Six spin-½ electrons on Haldane's sphere at 2l = 6 with V₀ and V₁ repulsion, total spin 0

N = 6 spin-½ electrons share the 7 orbitals of one Landau level on a sphere, a finite shell with l = 3. That is one flux quantum above the value 2l = N − 1 of the ferromagnetic ν = 1 state. With n_m the number of pairs of angular momentum 2l − m (spin triplets for odd m, singlets otherwise), and Haldane's pseudopotentials V_m as coefficients,
H = n₀ + 0.1 n₁.
Bound the lowest energy E with total spin S = 0.

Bounds are rounded outwards (lower ones down, upper ones up), and the certificate's constant down. Gaps come from the printed numbers, and the shares of the excess are rounded to sum to 100%.

The 7 numbers n_m ≥ 0 sum to 15, of which S(S + 1)/2 + 3N(N − 2)/8 = 9 are triplets. Spread evenly over the pair states they give 3.257, the mean energy of all 490 states with S = S_z = 0. The best S = 0 vector in 119 occupation states (30 ms) gives E ≤ 0.643. Gaps to the upper bound are given as shares of the 2.614 gained below that mean.

Minimizing ⟨H⟩ over mean n_m, under conditions that every state obeys, bounds E from below. The rank-k density multipole has the square G_k = 6 + 2 Σ R_k(m) n_m ≥ 0, where the 6j symbol in R_k(m) = 7(−1)^m{3 3 6−m; 3 3 k} makes it a polynomial in x = (6 − m)(7 − m)/24 − 1: R₁ = x, R₂ = (24 x² + x − 8)/15. The spin density gives G′_k = 18 + 2 (Σ_triplet − 3 Σ_singlet) R_k n_m ≥ 0.
With G₁ alone, the minimum 0.333 has n₁ = 10/3, n₂ = 6 and n₃ = 17/3, where R₁ ≈ 0.250, −0.167, −0.500 and G₁ = 0.
With G₁ and G₂ alone, the minimum 0.500 has n₁ = 5, n₂ = 6, n₃ = 1 and n₅ = 3, where R₂ ≈ −0.417, −0.500, −0.167, 0.750 and G₁ = G₂ = 0.
Each row gives the bound, and the multipole that its minimum violates most (relative to its constant term), both from unrounded n_m.
conditions | E ≥ | gap | worst multipole | time
G_k, k ≤ 1 | 0.333 | 12% | G₂ = −4.7 | <1 ms
G_k, k ≤ 2 | 0.500 | 5.5% | G′₄ = −1.5 | <1 ms
all G_k, G′_k | 0.509 | 5.1% | all ≥ 0 | 2 ms

A rounded certificate for the full linear program subtracts
0.079 G₁ + 0.033 G₂ + 0.006 G′₄ + 0.014 (triplets − 9)
from H, leaving the constant −0.65400 and pair energies ≥ 0.07696. So E ≥ 15·0.07696 − 0.65400 ≥ 0.500. The best trial state's excess of 0.143 over that sits, by unrounded values, in G′₄ (44%), n₆ (25%), G₂ (22%) and n₄ (5%), with the other 4% in smaller terms. The unrounded certificate, which isn't printed, proves the stronger 0.509.

For cubic O, O†O + OO† has no three-body part, so it constrains the n_m too. Its positivity for O = a†a†a† (T1: 13 blocks up to 2×2, 20 ms) gives 0.628 (gap 0.57%). Adding O = a†a†a (T2: 19 blocks up to 7×7, 60 ms) leaves the bound as it is. In all, 0.628 ≤ E ≤ 0.643, with the lower bound from the run with T1, whose own certificate isn't printed.

The mean n_m at each optimum, and the structure factor from all the unrounded n_m (uncertified):
m | x | spread evenly | linear program | + T1, T2 | best trial
0 | 0.75 | 2.79 | 0 | 0.00 | 0.002
1 | 0.25 | 4.71 | 5.10 | 6.29 | 6.41
2 | −0.17 | 1.93 | 5.71 | 2.90 | 2.60
3 | −0.50 | 3.00 | 1.13 | 2.14 | 2.22
4 | −0.75 | 1.07 | 0.29 | 2.48 | 2.70
5 | −0.92 | 1.29 | 2.77 | 0.58 | 0.37
6 | −1.00 | 0.21 | 0 | 0.62 | 0.70
G_k/6 for k = 1, …, 6, linear program: 0, 0, 0.21, 1.54, 1.46, 0.36.
+ T1, T2: 0.003, 0.14, 0.30, 0.64, 0.94, 1.32.
Best trial: 0.00, 0.16, 0.30, 0.55, 0.88, 1.41.

The same conditions, spin by spin:
S | E ≥ | E ≤
0 | 0.628 | 0.643
1 | 0.628 | 0.657
2 | 0.628 | 0.695
3 | 0.707 | 0.786
The ground state must have S = 0, 1 or 2. A Zeeman term −B S_z forces S = 3 when B > 0.158, and can't when 0 ≤ B < 0.025.